Moment hierarchy for the transverse-field Ising ferromagnet on the square-octagon lattice, J = (−1, −1), h = 2

Spins 1/2 with Pauli matrices X, Y, Z sit on the infinite square-octagon lattice (4.8²). Its 2D cell has four sites (A1 to A4), and A4(0,−1) is A4 shifted by (0,−1) cells. Each cell's six bonds form two symmetry classes:
class 1, J₁ = −1: A1–A2, A1–A3, A2–A4, A3–A4 (making squares)
class 2, J₂ = −1: A1–A4(0,−1), A2–A3(1,0) (making dimers)
H = Σ J ZᵢZⱼ − h Σ Xᵢ counts each bond once, with h = 2. Bound the ground-state energy per site, e.

Bounds and proved ranges are rounded outwards (lower ends down, upper ends up). Gaps and percentages come from the printed numbers.

Let z₁, z₂ be the means of ⟨ZZ⟩ over each class and x that of ⟨X⟩ over the sites. Then e = −z₁ − 0.5 z₂ − 2x. Squares give a first bound. Products are symmetrized, so that anticommuting strings cancel, and a string outside H is bounded by ±1.
Call A1 site 0 and A2, A3, A4(0,−1) sites 1 to 3, with T₁ = Z₀Z₁+Z₀Z₂, T₂ = Z₀Z₃ and T₃ = X₀. For V = −1.25 + 0.25 T₁ + 0.25 T₂ + T₃,
  0 ≤ V² = 1.5625 − 0.625 T₁ − 0.625 T₂ − 2.5 T₃ + 0.0625 T₁² + 0.125 T₁T₂ + 0.5 T₁T₃ + 0.0625 T₂² + 0.5 T₂T₃ + T₃².
On average T₁ = 2z₁, T₂ = z₂, T₃ = x, T₁² ≤ 4, T₁T₂ ≤ 2, T₁T₃ = 0, T₂² = 1, T₂T₃ = 0 and T₃² = 1, so −1.25 z₁ − 0.625 z₂ − 2.5 x ≥ −3.125.
Multiplying by 0.8 gives e ≥ −2.5000.

Any state bounds e from above. These repeat a unit along the given cell vectors, perhaps with commuting or disjoint gates on top, so that interval arithmetic can evaluate them on the infinite lattice.
optimized unit | repeated by | e ≤
four unentangled spins | (1,0) (0,1) | −2.1666
four spins with 6 commuting gates exp(−iθSᶻSᶻ), one a bond, in local axes | (1,0) (0,1) | −2.2052
one 16-site cluster | (2,0) (1,−2) | −2.2028
one 16-site cluster joined by four 4-site gates | (2,0) (0,2) | −2.2144

The matrix ⟨P†Q⟩ over any list of operators is positive semidefinite in every state. A ground state averaged over symmetries keeps its energy, so entries can be equated under translations and 8 point operations, and many vanish or coincide by spin symmetries and time reversal. Optimizing over the remaining entries, or moments, is a semidefinite program, whose dual certificate is verified in interval arithmetic. The list is centred on A1, with 1 included, and reach is the sum of an operator's sites' distances from the centre, in bonds. For example, with A1, A2, A4(0,−1), A3 as sites 0 to 3, the matrix's real part includes
P \ Q | Z₀ | Z₁ | Z₂ | Z₃ | iY₀
Z₀ | 1 | z₁ | z₂ | z₁ | x
Z₁ | z₁ | 1 | ⟨Z₁Z₂⟩ | ⟨Z₁Z₃⟩ | 0
Z₂ | z₂ | ⟨Z₁Z₂⟩ | 1 | ⟨Z₁Z₂⟩ | 0
Z₃ | z₁ | ⟨Z₁Z₃⟩ | ⟨Z₁Z₂⟩ | 1 | 0
iY₀ | x | 0 | 0 | 0 | 1

rung | operators added (how many) | moments | e ≥ | relative gap to −2.2144 | uncertified z₁, z₂, x | seconds
1 | X, Y, Z to reach 1 (12); H's own bond strings to reach 1 (3) | 16 | −2.3325 | 5.3% | 0.53, 0.53, 0.77 | <0.1
2 | X, Y, Z to reach 3 (51); H's own bond strings to reach 5 (18) | 135 | −2.2604 | 2.1% | 0.51, 0.50, 0.75 | <0.1
3 | other Pauli strings on bonds to reach 3 (72) | 468 | −2.2358 | 0.97% | 0.45, 0.44, 0.78 | 0.2
4 | products of spins two steps apart to reach 2 (72) | 949 | −2.2332 | 0.85% | 0.44, 0.43, 0.79 | 0.7
5 | three-spin products to reach 2 (81) | 1277 | −2.2320 | 0.79% | 0.44, 0.43, 0.79 | 2
6 | X, Y, Z to reach 6 (171); H's own bond strings to reach 7 (33); other Pauli strings on bonds to reach 5 (144); three-spin products to reach 4 (270) | 6783 | −2.2225 | 0.37% | 0.43, 0.42, 0.79 | 89
Three-spin products live on connected triples.

Starting from rung 5's −2.2320, each group of operators is either dropped or extended by one shell, and the extensions' gains were used to choose rung 6:
operators | e ≥ if dropped | next reach (how many) | moments | e ≥ if extended
X, Y, Z | −2.2436 | 4 (84) | 1867 | −2.2274
H's own bond strings | −2.2320 | 7 (33) | 1578 | −2.2320
other Pauli strings on bonds | −2.2344 | 5 (144) | 2371 | −2.2304
products of spins two steps apart | −2.2330 | 4 (180) | 2763 | −2.2304
three-spin products | −2.2332 | 3 (243) | 1882 | −2.2308
Dropping X, Y, Z costs most, 0.0116 or 66% of that rung's gap. Of the extensions that were run, that of X, Y, Z gains most, 0.0046 or 26% of that rung's gap. Adding other Pauli strings on bonds gained 0.0246 at first, but only 0.0024 of that is lost by dropping them now.

Rung 6 raises the −2.5000 worked out above to −2.2225, with a separate certificate that isn't printed. So −2.2225 ≤ e ≤ −2.2144, which is 0.0478 to 0.0559 below the unentangled state's −2.1666. Quantum Monte Carlo on 1024 sites at temperature 1/10 gives an uncertified −2.2174 ± 0.0006. Minimizing and maximizing a mean under rung 5 and e ≤ −2.2144 bounds it too.
symmetry-averaged mean | rung 6, uncertified | best trial state | proved range
z₁ | 0.433 | 0.444 | 0.276 to 0.598
z₂ | 0.420 | 0.428 | 0.239 to 0.600
x | 0.789 | 0.778 | 0.662 to 0.898
ZZ on A1–A4 (2 steps) | 0.364 | not run | 0.161 to 0.568
ZZ on A1–A2(−1,0) (2 steps) | 0.325 | not run | 0.125 to 0.548
ZZ on A1–A1(1,0) (3 steps) | 0.293 | not run | 0.061 to 0.549
ZZ on A1–A1(0,1) (3 steps) | 0.304 | not run | not run
ZZ on A1–A4(1,−1) (4 steps) | 0.285 | not run | not run

At other values of h, rung 5 and a state with commuting gates, its repeating unit and angles chosen afresh for each row, give these bounds, beside the rung's uncertified means:
h | e ≥ | e ≤ | relative gap | z₁ | z₂ | x | ZZ on A1–A4
0.5 | −1.5419 | −1.5418 | 0.0065% | 0.97 | 0.97 | 0.17 | 0.97
1 | −1.6702 | −1.6689 | 0.078% | 0.88 | 0.88 | 0.35 | 0.88
1.5 | −1.8951 | −1.8868 | 0.44% | 0.71 | 0.70 | 0.56 | 0.68
2.5 | −2.6643 | −2.6407 | 0.89% | 0.26 | 0.24 | 0.91 | 0.16
3 | −3.1319 | −3.1194 | 0.40% | 0.19 | 0.18 | 0.95 | 0.10
4 | −4.0964 | −4.0913 | 0.12% | 0.13 | 0.13 | 0.97 | 0.05